Charge transfer with four strictly correlated electrons on 8 sites of a triangular lattice

A finite lattice model has four electrons, at most one per site. Along two unit vectors at 60°, the sites are A (1,0), B (2,0), C (0,1), D (1,1), E (5,0), F (4,1), G (5,1), H (4,2):

   A B     E
  C D     F G
           H

The softened Coulomb pair energy 120/(r + 2) is rounded to w = 40, 32, 26, 24, 22, 21, 20, 19, 18, 17 at squared distances r² = 1, 3, 7, 9, 12, 13, 16, 19, 21, 25. For 0 ≤ x ≤ 1 the mean occupations are ρ = A 0.45, B 1 − x, C x, D 0.55, E 0.5, F 0.65, G 0.4, H 0.45. A plan is a mixture of configurations (lists of occupied sites) with these means, and V(x) is the least mean repulsion of any plan.

The pair energies are
   B  C  D  E  F  G  H
A 40 40 40 20 21 18 19
B    32 40 24 26 21 22
C       40 18 20 17 18
D          21 24 20 21
E             40 40 32
F                40 40
G                   40

Lower bounds. For a potential u on the sites, let c be the least of repulsion minus summed u over the 70 configurations. Averaging over a plan gives V(x) ≥ c + Σ u_i ρ_i(x), a line of slope u_C − u_B. Each u below is optimal at the stated x, and a configuration that attains c is in brackets.
1. At x = 0, u = (10, 19, 0, 15, 21, 34, 17, 19) has c = 166 − 80 = 86 (ABFG) and Σuρ = 79.7 − 19x, so V ≥ 165.7 − 19x.
2. At x = 1, u = (2, 2, 0, 7, 2, 15, 0, 2) has c = 156 − 17 = 139 (ACFG) and Σuρ = 18.4 − 2x, so V ≥ 157.4 − 2x.
3. Lines 1 and 2 cross at x ≈ 0.49, where u = (3, 10, 0, 14, 4, 16, 1, 3) has c = 166 − 37 = 129 (ADEF) and Σuρ = 33.2 − 10x, so V ≥ 162.2 − 10x.
4. Lines 1 and 3 cross at x ≈ 0.39, where u = (10, 17, 0, 14, 18, 30, 15, 17) has c = 166 − 72 = 94 (ABFG) and Σuρ = 71.35 − 17x, so V ≥ 165.35 − 17x.
5. Lines 2 and 3 cross at x = 0.6, where u = (3, 3, 0, 7, 4, 16, 1, 3) has c = 159 − 23 = 136 (ACEF) and Σuρ = 22.35 − 3x, so V ≥ 158.35 − 3x.
6. Lines 1 and 4 cross at x ≈ 0.18, where u = (10, 18, 0, 15, 19, 32, 16, 18) has c = 166 − 76 = 90 (ABFG) and Σuρ = 75.55 − 18x, so V ≥ 165.55 − 18x.

Upper bounds. At both ends, and wherever the highest line changes, a plan attains it:
x = 0: 0.35 ABFG + 0.35 BDEH + 0.15 BDEF + 0.1 ABFH + 0.05 BDFG costs 0.35·166 + 0.35·160 + 0.15·175 + 0.1·168 + 0.05·171 = 165.7.
Lines 1 and 6, x = 0.15: 0.35 BDEH + 0.2 ABFG + 0.15 ADEF + 0.15 BCFG + 0.1 ABFH + 0.05 BDFG costs 0.35·160 + 0.2·166 + 0.15·166 + 0.15·156 + 0.1·168 + 0.05·171 = 162.85.
Lines 6 and 4, x = 0.2: 0.35 BDEH + 0.2 BCFG + 0.15 ABFG + 0.15 ADEF + 0.1 ABFH + 0.05 ADFG costs 0.35·160 + 0.2·156 + 0.15·166 + 0.15·166 + 0.1·168 + 0.05·163 = 161.95.
Lines 4 and 3, x = 3.15/7 = 0.45: 0.35 BCFG + 0.25 ADEH + 0.15 ADEF + 0.1 BCFH + 0.1 BDEH + 0.05 ADFG costs 0.35·156 + 0.25·153 + 0.15·166 + 0.1·158 + 0.1·160 + 0.05·163 = 157.7.
Lines 3 and 5, x = 3.85/7 = 0.55: 0.35 ADEH + 0.35 BCFG + 0.1 BCFH + 0.1 CDEF + 0.05 ADEF + 0.05 ADFG costs 0.35·153 + 0.35·156 + 0.1·158 + 0.1·163 + 0.05·166 + 0.05·163 = 156.7.
Lines 5 and 2, x = 0.95: 0.35 ACFG + 0.35 CDEH + 0.15 CDEF + 0.05 ACFH + 0.05 ADFG + 0.05 BCFH costs 0.35·156 + 0.35·150 + 0.15·163 + 0.05·158 + 0.05·163 + 0.05·158 = 155.5.
x = 1: 0.35 ACFG + 0.35 CDEH + 0.15 CDEF + 0.1 ACFH + 0.05 CDFG costs 0.35·156 + 0.35·150 + 0.15·163 + 0.1·158 + 0.05·161 = 155.4.
Mixing neighbouring plans attains it in between, so V is exact throughout. Its greatest sag below its end-to-end chord is 3.37, and relative to that the largest gap was 27% with 2 lines, 13% with 3, 10% with 4 and 0.74% with 5.

At a kink two potentials are optimal, so their difference stops a combination of counts n from fluctuating:
x | slope | in every optimal plan
0.15 | −19 → −18 | n(ACD) − n(EF) = 0
0.2 | −18 → −17 | n(AC) − n(F) = 0
0.45 | −17 → −10 | 2n(CD) + n(AB) = 3
0.55 | −10 → −3 | n(BD) = 1
0.95 | −3 → −2 | n(CD) − n(E) = 1
For any bias b between −17 and −10, V(x) − bx is least at x = 0.45.